Bound states of a waveguide link with two leads

· · · · ↑ ·
· · A B C ·
↑ · D E · ·
F G H I J K
· L · · M ·
· N · · · ·

The lettered columns are 2, 2, 2, 2, 3 and 2 wide, and the rows, from the top, 2, 3, 3, 2 and 3 high. Each arrow continues its row or column to infinity. With hard walls, bound the eigenvalues λₙ of −∇² below the continuum.

Bounds are rounded outwards (lower ones down, upper ones up). Gaps and binding energies come from the printed numbers.

The leads are 2 and 3 wide, so the continuum's edge is π²/9 = 1.096623. Hersch's method gives each shared border its own number p, and adds p∫ψ² over that border to the energy on one side and −p∫ψ² on the other, which changes nothing in total. Each piece then separates into intervals with these Robin coefficients at their ends (∞ at walls), and λ₁ is at least the lowest piece's level. The table gives each interval's two coefficients and its ground state, with rounded constants and coordinates measured within the piece, and adds up the exact levels, each rounded down.

piece | x ends: ground state | y ends: ground state | level ≥
A | (∞, −0.05): sin(0.752x) | (−0.49, ∞): sin(0.122(2−y)) | 0.565 + 0.014 = 0.579
B | (0.05, 0.79): cos(0.535x − 0.093) | (−0.29, ∞): sin(0.538(2−y)) | 0.285 + 0.289 = 0.574
C | (−0.79, ∞): sinh(0.775(3−x)) | (∞, 0.73): sin(1.08y) | −0.601 + 1.171 = 0.570
D | (∞, −0.02): sin(0.772x) | (−0.24, 0.49): sinh(0.166(3−y) + 0.35) | 0.596 − 0.028 = 0.568
E | (0.02, ∞): sin(0.798(2−x)) | (−0.27, 0.29): sinh(0.265(3−y) + 1.6) | 0.636 − 0.071 = 0.565
F | (∞, −0.61): sinh(0.415x) | (∞, 1.38): sin(0.861y) | −0.173 + 0.741 = 0.568
G | (0.61, −0.44): sinh(0.407x + 0.80) | (1.37, ∞): sin(0.860(3−y)) | −0.166 + 0.740 = 0.574
H | (0.44, −0.02): cos(0.395x − 0.84) | (∞, 0.24): sin(0.643y) | 0.155 + 0.413 = 0.568
I | (0.02, 0.31): cos(0.373x − 0.054) | (∞, 0.27): sin(0.654y) | 0.139 + 0.427 = 0.566
J | (−0.31, 0.81): sinh(0.239(3−x) + 0.30) | (0.81, ∞): sin(0.790(3−y)) | −0.057 + 0.623 = 0.566
K | (−0.81, ∞): sinh(0.726(2−x)) | (∞, ∞): sin(πy/3) | −0.527 + 1.096 = 0.569
L | (∞, ∞): sin(πx/2) | (1.37, −1.37): exp(1.37y) | 2.467 − 1.877 = 0.590
M | (∞, ∞): sin(πx/3) | (∞, −0.81): sinh(0.726y) | 1.096 − 0.527 = 0.569
N | (∞, ∞): sin(πx/2) | (∞, −1.37): sinh(1.37y) | 2.467 − 1.875 = 0.592

The lead at F, with p = −1.38, has π²/4 − 1.38² ≥ 0.563 and the lead at C, with p = −0.73, has π²/9 − 0.73² ≥ 0.563. So λ₁ ≥ 0.563.

Cutting off a lead 1.5 widths down with a Robin wall of coefficient κ leaves a tail that costs at least its threshold minus κ². So λₙ is at least the smaller of that and the cut region's n-th level, which finite elements bound by Lehmann–Goerisch. The same functions, with tails that decay at the rate κ, give upper bounds. Binding is the edge minus the upper bound.

n | widest lead's κ | lower | upper | binding/edge | gap/binding
1 | 0.6713 | 0.645835 | 0.645844 | 41.1% | 0.0020%
2 | 0.3977 | 0.938310 | 0.938365 | 14.4% | 0.035%
3 | 0.2426 | 1.03766 | 1.03771 | 5.37% | 0.085%

Neumann cuts at the arrows' tails (Robin ones in narrower leads) leave level 4 at or above 1.247, so exactly three levels lie below the edge. The maps give the trial probabilities in percent (uncertified), with the sign of ψ, or ± where both signs matter.

n = 1, with under 1% in the leads:
 ·  ·  2  2 <1  ·
 ·  · 19 20  ·  ·
<1  3 23 24  6 <1
 · <1  ·  ·  1  ·
 · <1  ·  ·  ·  ·

n = 2, with under 1% in the leads:
  ·   ·  −4  −5  <1   ·
  ·   · −11 −10   ·   ·
 <1  <1  ±1  +8 +49  +5
  ·  <1   ·   ·  +7   ·
  ·  <1   ·   ·   ·   ·

n = 3, with 1% in the leads:
  ·   ·  −5  −7  −1   ·
  ·   ·  −8  −9   ·   ·
 +6 +24 +18  ±2 −14  −2
  ·  +1   ·   ·  −2   ·
  ·  <1   ·   ·   ·   ·